A Jastrow factor for the transverse-field Ising model on an infinite decorated chain of three sites per cell

Each site has a spin ½ with Pauli matrices X, Y, Z, and a string is a product of these. H is the sum of h over all shifts of the site numbers by multiples of 3. Enclose the ground-state energy per cell, e₀, for
  (a) h = −Z₁Z₂ − Z₁Z₃ − Z₂Z₆ − Z₃Z₅ − 4X₁ − 4X₂ − 4X₃
  (b) h = 4Z₁Z₂ + 4Z₁Z₃ + 4Z₂Z₆ + 4Z₃Z₅ − X₁ − X₂ − X₃
  (c) h = −2Z₁Z₂ − 2Z₁Z₃ + Z₂Z₆ + Z₃Z₅ − 3X₁ − 3X₂ − 3X₃

Bounds are rounded outwards (lower ones down, upper ones up). Percentages come from the rounded numbers as printed.

(a) Call a bond broken if its ZZ term is positive, and let ψ be the product of a factor x for each broken bond. No off-diagonal element of H is positive, so the least value of Hψ/ψ is a lower bound (Barta). Flipping a spin multiplies ψ by x for each of its bonds that breaks, and by 1/x for each that heals. Divide the size of each ZZ coupling into shares for its first and second site. Then Hψ/ψ is a sum over sites of a field term, the coefficient of X times those factors, and a bond term, the shares of the broken bonds minus those of the others. Each site can be minimized separately. Take
bond | x | shares of its two sites
1–2 | 7/8 | 1/2, 1/2
1–3 | 7/8 | 1/2, 1/2
2–6 | 7/8 | 1/2, 1/2
3–5 | 7/8 | 1/2, 1/2
Each line names a site's bonds, up to shifts, and gives its field term plus its bond term for every pattern, in binary order with 1 for broken (00, 01, 10, 11 for two bonds):
  site 1 (1–2, 1–3), x = (7/8, 7/8), shares (1/2, 1/2): −49/16 − 1, −4, −4, −256/49 + 1; least −207/49
  sites 2 (3–5, 1–2, 2–6) and 3 (2–6, 1–3, 3–5), x = (7/8, 7/8, 7/8), shares (1/2, 1/2, 1/2): −343/128 − 3/2, −7/2 − 1/2, −7/2 − 1/2, −32/7 + 1/2, −7/2 − 1/2, −32/7 + 1/2, −32/7 + 1/2, −2048/343 + 3/2; least −3067/686
So e₀ ≥ −207/49 − 3067/686 − 3067/686 = −4516/343 ≥ −13.1662.

For an upper bound, take the state (unnormalized, with Z = 1 on ↑), repeated every three sites:
  7|↑↑↑⟩ + 6|↑↑↓⟩ + 5|↑↓↑⟩ + 6|↑↓↓⟩ + 6|↓↑↑⟩ + 5|↓↑↓⟩ + 6|↓↓↑⟩ + 7|↓↓↓⟩ on sites 1, 3 and 5, with ⟨X₁⟩ = ⟨X₅⟩ = 72/73, ⟨Z₁⟩ = ⟨Z₃⟩ = ⟨Z₅⟩ = 0, ⟨X₃⟩ = 71/73, ⟨Z₁Z₃⟩ = ⟨Z₃Z₅⟩ = 12/73
A term's mean is the product of its parts' means in the blocks. This gives ⟨h⟩ = −12/73 − 12/73 − 4·(72/73) − 4·(72/73) − 4·(71/73) = −884/73 ≤ −12.1095.

Hence −13.1662 ≤ e₀ ≤ −12.1095, a gap of 8.7% of the trial energy's depth below the spectrum's mean (at 0). A ring of 12 sites gives −12.255 (uncertified).

(b) Take
bond | x | shares of its two sites
1–2 | 1/3 | 11/4, 5/4
1–3 | 1/3 | 11/4, 5/4
2–6 | 3/5 | 2, 2
3–5 | 3/5 | 2, 2
The site terms are
  site 1 (1–2, 1–3), x = (1/3, 1/3), shares (11/4, 11/4): −1/9 − 11/2, −1, −1, −9 + 11/2; least −101/18
  sites 2 (3–5, 1–2, 2–6) and 3 (2–6, 1–3, 3–5), x = (3/5, 1/3, 3/5), shares (2, 5/4, 2): −3/25 − 21/4, −1/3 − 5/4, −27/25 − 11/4, −3 + 5/4, −1/3 − 5/4, −25/27 + 11/4, −3 + 5/4, −25/3 + 21/4; least −537/100
So e₀ ≥ −101/18 − 537/100 − 537/100 = −3679/225 ≥ −16.3512.

For an upper bound, take these blocks side by side, repeated every six sites:
  |↑↓↓⟩ on sites 1, 2 and 3, with ⟨X₁⟩ = ⟨X₂⟩ = ⟨X₃⟩ = 0, ⟨Z₂⟩ = ⟨Z₃⟩ = ⟨Z₁Z₂⟩ = ⟨Z₁Z₃⟩ = −1
  |↓↑↑⟩ on sites 4, 5 and 6, with ⟨X₄⟩ = ⟨X₅⟩ = ⟨X₆⟩ = 0, ⟨Z₅⟩ = ⟨Z₆⟩ = 1, ⟨Z₄Z₅⟩ = ⟨Z₄Z₆⟩ = −1
The terms of h and of its shift by 3 give e₀ ≤ [4·(−1) + 4·(−1) + 4·(−1) + 4·(−1) + 4·(−1) + 4·(−1) + 4·(−1) + 4·(−1)]/2 = −16.

Hence −16.3512 ≤ e₀ ≤ −16, a gap of 2.2% of the trial energy's depth below the spectrum's mean (at 0). A ring of 12 sites gives −16.146.

(c) Take
bond | x | shares of its two sites
1–2 | 3/4 | 1, 1
1–3 | 3/4 | 1, 1
2–6 | 6/7 | 1/2, 1/2
3–5 | 6/7 | 1/2, 1/2
The site terms are
  site 1 (1–2, 1–3), x = (3/4, 3/4), shares (1, 1): −27/16 − 2, −3, −3, −16/3 + 2; least −59/16
  sites 2 (3–5, 1–2, 2–6) and 3 (2–6, 1–3, 3–5), x = (6/7, 3/4, 6/7), shares (1/2, 1, 1/2): −81/49 − 2, −9/4 − 1, −144/49, −4 + 1, −9/4 − 1, −49/16, −4 + 1, −49/9 + 2; least −179/49
So e₀ ≥ −59/16 − 179/49 − 179/49 = −8619/784 ≥ −10.9937.

For an upper bound, take the state, repeated every three sites:
  6|↑↑↑⟩ + 4|↑↑↓⟩ + 4|↑↓↑⟩ + 3|↑↓↓⟩ + 3|↓↑↑⟩ + 4|↓↑↓⟩ + 4|↓↓↑⟩ + 6|↓↓↓⟩ on sites 1, 2 and 3, with ⟨X₁⟩ = 68/77, ⟨X₂⟩ = ⟨X₃⟩ = 72/77, ⟨Z₂⟩ = ⟨Z₃⟩ = 0, ⟨Z₁Z₂⟩ = ⟨Z₁Z₃⟩ = 27/77
This gives ⟨h⟩ = −2·(27/77) − 2·(27/77) − 3·(68/77) − 3·(72/77) − 3·(72/77) = −744/77 ≤ −9.6623.

Hence −10.9937 ≤ e₀ ≤ −9.6623, a gap of 14% of the trial energy's depth below the spectrum's mean (at 0). A ring of 12 sites gives −9.890.